Choosing moments to bound the energy of cyclopentadienone in the Hubbard model

The molecule is C₅H₄O, with the SMILES O=C1C=CC=C1. Its six heavy atoms, numbered in that order, have one π orbital each, and the six bonds are 1–2–3–4–5–6 and 2–6. The Hamiltonian is H = −t Σ hᵢⱼ + Σ εᵢnᵢ + U Σ nᵢ↑nᵢ↓, where hᵢⱼ = Σσ (c†ᵢσ cⱼσ + h.c.) hops along a bond. Here t = 1 and U = 2, so energies are in units of t. The site energy εᵢ is −1 on oxygen 1, and 0 elsewhere.

E₀ is the lowest energy of this finite lattice model with six π electrons. Which of 11 families of constraints raise a lower bound on it most cheaply?

Bounds are rounded outwards (lower ones down, upper ones up), and in the table of candidates, shares between 1.5% and 2% are rounded down. Unless stated otherwise, gaps and percentages come from the printed numbers.

The Hückel levels are −2.228, −1.360, −0.618, −0.186, 1.618 and 1.775, so six free electrons close a shell below a gap of 0.432, at a total of −8.41. With the interaction, the best determinant found, which breaks spin symmetry with |n↑ − n↓| up to 0.45, gives E₀ ≤ −5.42382, and a Lanczos vector of spin 0 over 400 determinants gives E₀ ≤ −5.89517. Their difference, 0.47135, serves as the correlation energy.

A ground state makes the matrix ⟨A†B⟩ positive semidefinite for A, B in any list of operators, and has ⟨A†(Σnᵢ − 6)⟩ = 0, so the least ⟨H⟩ under these conditions is a lower bound. The first list has 1, cᵢσ, nᵢ, nᵢ↑nᵢ↓, cᵢ↑cᵢ↓, the spins Sᵢ and their adjoints. Averaging over spin rotations and the symmetry (3↔6, 4↔5) leaves 69 unknown moments, and the bound is −8.28135. No state has the optimal moments found. They make atom 2 empty, single and double with probabilities p₀ = 0.000, p₁ = 1.000 and p₂ = 0.000, for which Cauchy–Schwarz limits √(⟨h₁₂⟩² + ⟨h₂₃⟩² + ⟨h₂₆⟩²) to √(8p₁)(√p₀ + √p₂) = 0.00, yet they have √(1.687² + 0.740² + 0.740²) = 1.99.

At atom 2 the equations of motion are
  [c₂↑, H] = −c₁↑ − c₃↑ − c₆↑ + 2n₂↓c₂↑,
  [n₂↓c₂↑, H] = 2n₂↓c₂↑ − (n₂↓c₁↑ − S⁻₂c₁↓ + c†₁↓c₂↑c₂↓) − (n₂↓c₃↑ − S⁻₂c₃↓ + c†₃↓c₂↑c₂↓) − (n₂↓c₆↑ − S⁻₂c₆↓ + c†₆↓c₂↑c₂↓).
They suggest some of these 11 candidates, each taken together with adjoints, spin-rotated images and i ↔ j:
- Hubbard operators: nᵢ↓cᵢ↑ on the 6 atoms
- bond hops: c†ᵢσ cⱼσ′ on the 6 bonds
- bond pairs: cᵢσ cⱼσ′ on the 6 bonds
- spin-dressed electrons: Sᶻᵢcⱼ↑ + S⁻ᵢcⱼ↓ on the 6 bonds
- charge-dressed electrons: nᵢcⱼ↑ on the 6 bonds
- pair-dressed holes: c†ⱼ↓cᵢ↑cᵢ↓ on the 6 bonds
- spin-3/2 operators: S⁺ᵢcⱼ↓ on the 6 bonds
- spin twists: Sᵢ×Sⱼ on the 6 bonds
- distant spin dressings: Sᶻᵢcₖ↑ + S⁻ᵢcₖ↓ on the 7 pairs i, k two bonds apart
- distant pair dressings: c†ₖ↓cᵢ↑cᵢ↓ on the 7 pairs i, k two bonds apart
- three-site operators: the spin-½ parts of c†cc, one factor per atom, on the 7 connected triples

Each round tries every candidate left. The table gives the share of the remaining gap that it closes, and in brackets the moments that it adds. Of those that close at least 2% and a third of the round's largest share, the best per added moment is kept. A row ends when its family is kept. We stop after six rounds. Figures for sets whose bounds aren't printed use unrounded values.

candidate | round 1 | round 2 | round 3 | round 4 | round 5 | round 6
Hubbard operators | 85% (25)
bond hops | 72% (76) | 1% (69) | 11% (58) | 1% (43) | 10% (9) | 0.5% (4)
bond pairs | 53% (37) | 0% (30) | 0% (26) | 0% (26) | 15% (6) | 1.7% (6)
spin-dressed electrons | 0% (64) | 65% (77)
charge-dressed electrons | 57% (64) | 18% (77) | 12% (112) | 12% (136) | 56% (121)
pair-dressed holes | 53% (57) | 6% (74) | 10% (109) | 13% (137) | 30% (126) | 53% (151)
spin-3/2 operators | 0% (51) | 0% (43) | 15% (17) | 1% (4) | 0% (2) | 0% (2)
spin twists | 0% (8) | 0% (8) | 6% (8) | 0% (8) | 0% (8) | 0% (8)
distant spin dressings | 0% (80) | 38% (94) | 59% (128)
distant pair dressings | 4% (72) | 7% (93) | 7% (135) | 10% (164) | 43% (183) | 44% (203)
three-site operators | 0% (320) | 13% (394) | 48% (509) | 61% (573)

round | added | moments | largest block | seconds for the kept set | E₀ ≥ | gap/correlation energy
1 | Hubbard operators | 94 | 8 | 0.02 | −6.25920 | 77%
2 | spin-dressed electrons | 171 | 15 | 0.04 | −6.02171 | 27%
3 | distant spin dressings | 299 | 22 | 0.09 | −5.94684 | 11%
4 | three-site operators | 872 | 43 | 0.7 | −5.91549 | 4.3%
5 | charge-dressed electrons | 993 | 50 | 0.9 | −5.90417 | 1.9%
6 | pair-dressed holes | 1144 | 57 | 1.3 | −5.89940 | 0.90%

The spin-dressed electrons work together with the Hubbard operators: they raise the bound by under 0.001 in round 1, but by 0.23749 in round 2. Once the Hubbard operators are in, the gain from bond hops falls from 1.718 to 0.002. Leaving one family out of the final set multiplies its gap by 3.3 (Hubbard operators), 8.3 (spin-dressed electrons), 4.0 (distant spin dressings), 5.8 (three-site operators), 3.4 (charge-dressed electrons) and 2.1 (pair-dressed holes).

Here are some uncertified moments of the optima found, beside the symmetry-averaged trial state's. Spin correlations are left out where the energy needn't fix them yet.

moment | round 1 | round 2 | round 6 | trial state
⟨n₁⟩ | 1.111 | 1.136 | 1.123 | 1.123
⟨n₂⟩ | 0.926 | 0.876 | 0.851 | 0.850
⟨n₃⟩ | 0.992 | 1.013 | 1.030 | 1.031
⟨n₄⟩ | 0.990 | 0.981 | 0.983 | 0.983
⟨n₁↑n₁↓⟩ | 0.160 | 0.205 | 0.216 | 0.217
⟨n₂↑n₂↓⟩ | 0.139 | 0.121 | 0.114 | 0.114
⟨n₃↑n₃↓⟩ | 0.116 | 0.152 | 0.175 | 0.177
⟨n₄↑n₄↓⟩ | 0.133 | 0.142 | 0.154 | 0.155
⟨h₁₂⟩ | 1.373 | 1.464 | 1.556 | 1.563
⟨h₂₃⟩ | 0.862 | 0.771 | 0.685 | 0.679
⟨h₃₄⟩ | 1.304 | 1.425 | 1.545 | 1.555
⟨h₄₅⟩ | 1.036 | 0.860 | 0.737 | 0.730
⟨S₁·S₂⟩ | – | −0.368 | −0.386 | −0.388
⟨S₂·S₃⟩ | – | −0.138 | −0.067 | −0.063
⟨S₃·S₄⟩ | – | −0.400 | −0.400 | −0.401
⟨S₄·S₅⟩ | – | −0.169 | −0.087 | −0.082

With the multipliers checked in interval arithmetic, the families kept give −5.89940 ≤ E₀ ≤ −5.89517. For other values of U, here is the bracket with the first list and Hubbard operators, and the share of it that one more family closes.

U | 1 | 4 | 8 | 16
E₀ ≤ | −7.016 | −4.344 | −2.900 | −1.986
E₀ ≥ | −7.169 | −4.982 | −3.565 | −2.431
bond hops | 1% | 1% | 1% | 0.3%
bond pairs | 0% | 0% | 0% | 0%
spin-dressed electrons | 69% | 62% | 65% | 70%
charge-dressed electrons | 24% | 19% | 19% | 16%
pair-dressed holes | 6% | 7% | 6% | 2%
spin-3/2 operators | 0% | 0% | 0% | 0%
spin twists | 0% | 0% | 0% | 0%
distant spin dressings | 48% | 31% | 22% | 11%
distant pair dressings | 13% | 2% | 0.4% | <0.1%
three-site operators | 13% | 15% | 11% | 5%